Testing a local energy checked on a grid for a hindered plane rotor

(a) A plane rotor has H = −d²/dθ² + V with V = (1/2) cos θ − (1/2) cos 2θ, on 2π-periodic functions and in units of its rotational constant. E₀ is its lowest energy. The ground state has no node, so work among states even in θ. With c = cos θ ∈ [−1, 1], V = −c² + c/2 + 1/2. Let C be the least value of Hξ/ξ at c = −1/2, 0 and 1/2, where ξ > 0 has −ξ′/ξ = −c sin θ. Prove or refute the claim E₀ ≥ C.
(b) As in (a), with V = (1/2) cos θ − cos 2θ (which becomes −2c² + c/2 + 1).

Bounds are rounded outwards (lower ones down, upper ones up), and in the proof C is rounded towards E₀. Gaps and percentages come from the rounded numbers as printed.

(a) The local energy is −c² + c/2 + 1/2 + (1 − 2c²) − (c² − c⁴) = c⁴ − 4c² + c/2 + 3/2, with the values
  c = −1/2: 1/16 − 1 − 1/4 + 3/2 = 5/16
  c = 0: 3/2
  c = 1/2: 1/16 − 1 + 1/4 + 3/2 = 13/16
so C = 5/16 > 0.312. But as c → −1 it tends to 1 − 4 − 1/2 + 3/2 = −2, which is lower, so Barta's inequality with ξ does not give C.

Take ψ = 1 − c/2, so that ψ′ = (1/2) sin θ. Averaging over the normalized measure, ⟨cⁿ⁺²⟩/⟨cⁿ⟩ = (n + 1)/(n + 2) and odd moments vanish, so ⟨c²⟩ = 1/2 and ⟨c⁴⟩ = 3/8. Then
  norm = ⟨c²/4 − c + 1⟩ = 1/8 + 1 = 9/8
  kinetic = ⟨−c²/4 + 1/4⟩ = −1/8 + 1/4 = 1/8
  potential = ⟨−c⁴/4 + 9c³/8 − 11c²/8 + 1/2⟩ = −3/32 − 11/16 + 1/2 = −9/32
and E₀ ≤ (1/8 − 9/32)/(9/8) = −5/36 < −0.138. That is less than C, so the claim is false.

A valid lower bound. For real W(θ), integrating ‖ψ′ + Wψ‖² by parts gives H = A†A + U, with A = d/dθ + W and U = V + W′ − W². As A†A ≥ 0, E₀ ≥ inf U, and a number lies under U if the difference can be written with no negative term. With W = (bc + a) sin θ, U = b²c⁴ + 2abc³ + (a² − b² + 2b − 1)c² + (−2ab + a + 1/2)c − a² − b + 1/2, and inf U is largest near a = −0.519 and b = 0.274. For W = (3c/10 − 1/2) sin θ,
  W′ = 3c²/5 − c/2 − 3/10 and W² = −9c⁴/100 + 3c³/10 − 4c²/25 − 3c/10 + 1/4
  U = 9c⁴/100 − 3c³/10 − 6c²/25 + 3c/10 − 1/20
  U + 13/50 = (c + 3/4)²[(1 − c)(69/200 − 9c/100) + 27/1600] + (3c/1600 + 33/5120) ≥ 0
so E₀ ≥ −13/50 = −0.26.

So −0.260 ≤ E₀ ≤ −0.138, a gap of 15% of the zero-point energy (0.816). Numerically (uncertified) E₀ ≈ −0.1844. On the same scale the lower bound misses it by 9.3%, and the upper by 5.7%. C = 0.3125 lies above the numerical E₀ by 61% of that scale.

(b) The local energy is −2c² + c/2 + 1 + (1 − 2c²) − (c² − c⁴) = c⁴ − 5c² + c/2 + 2, with the values
  c = −1/2: 1/16 − 5/4 − 1/4 + 2 = 9/16
  c = 0: 2
  c = 1/2: 1/16 − 5/4 + 1/4 + 2 = 17/16
so C = 9/16 > 0.56. But as c → −1 it tends to 1 − 5 − 1/2 + 2 = −5/2, which is lower, so Barta's inequality with ξ does not give C.

Take ψ = 1 − c, so that ψ′ = sin θ. Averaging over the normalized measure, ⟨cⁿ⁺²⟩/⟨cⁿ⟩ = (n + 1)/(n + 2) and odd moments vanish, so ⟨c²⟩ = 1/2 and ⟨c⁴⟩ = 3/8. Then
  norm = ⟨c² − 2c + 1⟩ = 1/2 + 1 = 3/2
  kinetic = ⟨−c² + 1⟩ = −1/2 + 1 = 1/2
  potential = ⟨−2c⁴ + 9c³/2 − 2c² − 3c/2 + 1⟩ = −3/4 − 1 + 1 = −3/4
and E₀ ≤ (1/2 − 3/4)/(3/2) = −1/6 < −0.16. That is less than C, so the claim is false.

A valid lower bound. With W = (bc + a) sin θ, U = b²c⁴ + 2abc³ + (a² − b² + 2b − 2)c² + (−2ab + a + 1/2)c − a² − b + 1, and inf U is largest near a = −0.536 and b = 0.585. For W = (5c/8 − 1/2) sin θ,
  W′ = 5c²/4 − c/2 − 5/8 and W² = −25c⁴/64 + 5c³/8 + 9c²/64 − 5c/8 + 1/4
  U = 25c⁴/64 − 5c³/8 − 57c²/64 + 5c/8 + 1/8
  U + 19/40 = 25c⁴/64 − 5c³/8 − 57c²/64 + 5c/8 + 3/5 = (c + 4/5)²(1 − c)(55/64 − 25c/64) + (1/20)(c + 1) ≥ 0
so E₀ ≥ −19/40 > −0.48.

So −0.48 ≤ E₀ ≤ −0.16, a gap of 27% of the zero-point energy (1.18). Numerically (uncertified) E₀ ≈ −0.319. On the same scale the lower bound misses it by 14%, and the upper by 13%. C ≈ 0.563 lies above the numerical E₀ by 75% of that scale.